Weighted clusters for the spin-1/2 Heisenberg model on the diamond-decorated face-centred cubic lattice, J = (1, 1)

Spins 1/2 sit on the infinite face-centred cubic lattice with every bond replaced by a bonded pair of sites, each joined to both its ends. Its 3D cell has 13 sites (A, B1 to B12), and B1(0,−1,0) is B1 shifted by (0,−1,0) cells. Each cell's 30 bonds form two symmetry classes:
class 1, J₁ = 1: A–B1, A–B1(0,−1,0), A–B2, A–B2(0,1,1), A–B3, A–B3(1,0,1), A–B4, A–B4(1,−1,0), A–B5, A–B5(0,0,−1), A–B6, A–B6(1,−1,0), A–B7, A–B7(−1,0,0), A–B8, A–B8(0,1,1), A–B9, A–B9(−1,0,0), A–B10, A–B10(0,0,−1), A–B11, A–B11(1,0,1), A–B12, A–B12(0,−1,0) (making a connected net)
class 2, J₂ = 1: B1–B12, B2–B8, B3–B11, B4–B6, B5–B10, B7–B9 (making dimers)
H = Σ J Sᵢ·Sⱼ counts each bond once, with ħ = 1. Bound the ground-state energy per site, e.

Bounds are rounded outwards (lower ones down, upper ones up), and a tiny safety margin can shift even round values. Gaps and percentages come from the printed numbers.

Let c₁, c₂ be the means of ⟨S·S⟩ over each class. Then e = (24/13)c₁ + (6/13)c₂. Adding angular momenta shows 24c₁ ≥ −13/2 on a 24-arm star and 2c₁ + c₂ ≥ −3/4 on a triangle (A, B1, B12). Multiplying by 1/26 and 6/13 and summing gives e ≥ −0.5962.

Any state bounds e from above. These repeat a unit along the given cell vectors, perhaps with commuting or disjoint gates on top, so that interval arithmetic can evaluate them on the infinite lattice.
optimized unit | repeated by | e ≤
13 unentangled spins | (1,0,0) (0,1,0) (0,0,1) | −0.3461
13 spins with 30 commuting gates exp(−iθSᶻSᶻ), one a bond, in local axes | (1,0,0) (0,1,0) (0,0,1) | −0.3830
one 16-site and five 2-site clusters | (1,0,0) (0,1,2) (0,1,0) | −0.3715
one 16-site and five 2-site clusters joined by two 4-site gates | (1,0,0) (1,−1,1) (0,1,1) | −0.3743

For Anderson's cluster bound, spread one cell's total couplings, 24 for c₁ and 6 for c₂, over the matching terms in a cluster, to make an operator W. Averaged over its symmetry copies, ⟨W⟩ = 13e in the ground state, so e ≥ λ/13 for its lowest eigenvalue λ. The weights can be tuned, and other terms added with weights that cancel over equivalent places, since neither changes that average. These are six of 45 clusters tried with tuned weights, each the best trade-off of bound and simplicity in its size range, except V, picked as a weaker contrast:
I, a triangle with two of its 23 neighbours: A, B1, B12, B1(0,−1,0), B12(0,−1,0)
II, A with seven of its 24 neighbours: A, B1(0,−1,0), B12(0,−1,0), B1, B3, B3(1,0,1), B11, B11(1,0,1)
III, a triangle with six of its 23 neighbours: A, B1, B12, B1(0,−1,0), B12(0,−1,0), B3, B11, B3(1,0,1), B11(1,0,1)
IV, a triangle with nine of its 23 neighbours: A, B1, B12, A(0,1,0), B4, B6, B7, B9, B5(0,0,−1), B10(0,0,−1), B2(0,1,1), B8(0,1,1)
V, a class-2 bond with its two neighbours and eight further sites: B1, B12, A, A(0,1,0), B3, B11, B3(0,1,0), B11(0,1,0), B3(1,0,1), B11(1,0,1), B3(1,1,1), B11(1,1,1)
VI, a triangle with 13 of its 23 neighbours: A, B1, B12, A(0,1,0), B3, B11, B3(1,0,1), B11(1,0,1), B4, B6, B7, B9, B5(0,0,−1), B10(0,0,−1), B2(0,1,1), B8(0,1,1)

The table has certified lower bounds on e, with the number of free weights in brackets. The gap is from a row's best bound to the best trial state's energy, relative to that energy's magnitude, 0.3830.
cluster | sites | bonds by class | equal weights | tuned weights | added pair terms | added four-site terms | gap | seconds
I | 5 | 4+2 | −0.5770 | none free | none free | none free | 51% | <0.1
II | 8 | 7+3 | −0.5440 | −0.4968 (5) | −0.4902 (12) | −0.4814 (87) | 26% | 0.4
III | 9 | 8+4 | −0.4616 | none free | none free | none free | 21% | 0.1
IV | 12 | 12+5 | −0.5616 | −0.4385 (3) | −0.4385 (5) | −0.4385 (24) | 14% | 1
V | 12 | 12+5 | −0.5616 | −0.5001 (2) | none free | −0.5001 (5) | 31% | 0.9
VI | 16 | 16+7 | −0.5110 | −0.4121 (5) | −0.4121 (13) | not run | 7.6% | 12
On VI, tuned weights close 77% of the gap from −0.5110 and added pair terms none. The 9 sites of III beat the 12 of V by 0.0385.

Number the sites of VI from 1 to 16. Each row's terms share its weight evenly.
for | terms | equal weight | mean in a ground state of that W | tuned weight
c₁ | 1–2, 1–3 | 3 | −0.500 | 3.428
c₁ | 1–5, 1–6, 1–7, 1–8 | 6 | 0.000 | 6.857
c₁ | 1–9, 1–10, 1–11, 1–12, 1–13, 1–14, 1–15, 1–16 | 12 | 0.000 | 13.714
c₁ | 2–4, 3–4 | 3 | −0.500 | 0.001
c₂ | 2–3 | 6/7 | 0.250 | 0.857
c₂ | 5–6, 7–8 | 12/7 | −0.750 | 1.714
c₂ | 9–10, 11–12, 13–14, 15–16 | 24/7 | −0.750 | 3.429
Equal weights let c₁ be −0.500 on 2–4 but 0.000 on the equivalent 1–5. Tuning gives these two terms the weights 0.00050 and 1.7, and both means become −0.160 in a mixture of the tuned W's lowest states. For total Sᶻ = 0, 1, 2, 3, 4, W's lowest levels are −5.3577, −5.3577, −5.3577, −5.3575, −5.3574, and no other sector goes below the least of them. With these rounded weights, interval Cholesky factorization proves W ≥ −5.3577, so e ≥ −0.4122. The table's −0.4121 comes from a separate certificate, with the weights tuned to seven decimals.

The best lower bound is the table's entry for VI with tuned weights, whose certificate isn't printed. So −0.4121 ≤ e ≤ −0.3830, which is 0.0369 to 0.0660 below the unentangled state's −0.3461.
uncertified mean | optimum of cluster VI | best trial state | difference × coefficient in e
c₁ | −0.1575 | −0.2700 | −0.2077
c₂ | −0.2629 | 0.2500 | 0.2367
The last column adds up to 0.0290, which differs from cluster VI's gap of 0.0291 owing to rounding.

Retuning cluster IV, without added terms, at other values of J₂ gives these bounds, beside its uncertified means:
J₂ | e ≥ | c₁ | c₂
0.25 | −0.5251 | −0.30 | 0.25
0.5 | −0.4962 | −0.30 | 0.25
0.75 | −0.4674 | −0.30 | 0.25
1.25 | −0.5020 | −0.10 | −0.55
1.5 | −0.5654 | −0.10 | −0.55
2 | −0.6924 | −0.08 | −0.59
Used as a trial state at another J₂, the original ground state has energy e + ((6/13)c₂)(J₂ − 1), which can't be below that row's bound. Since e ≤ −0.3830, J₂ = 2 gives c₂ ≥ (−0.6924 + 0.3830)/(6/13) ≥ −0.671.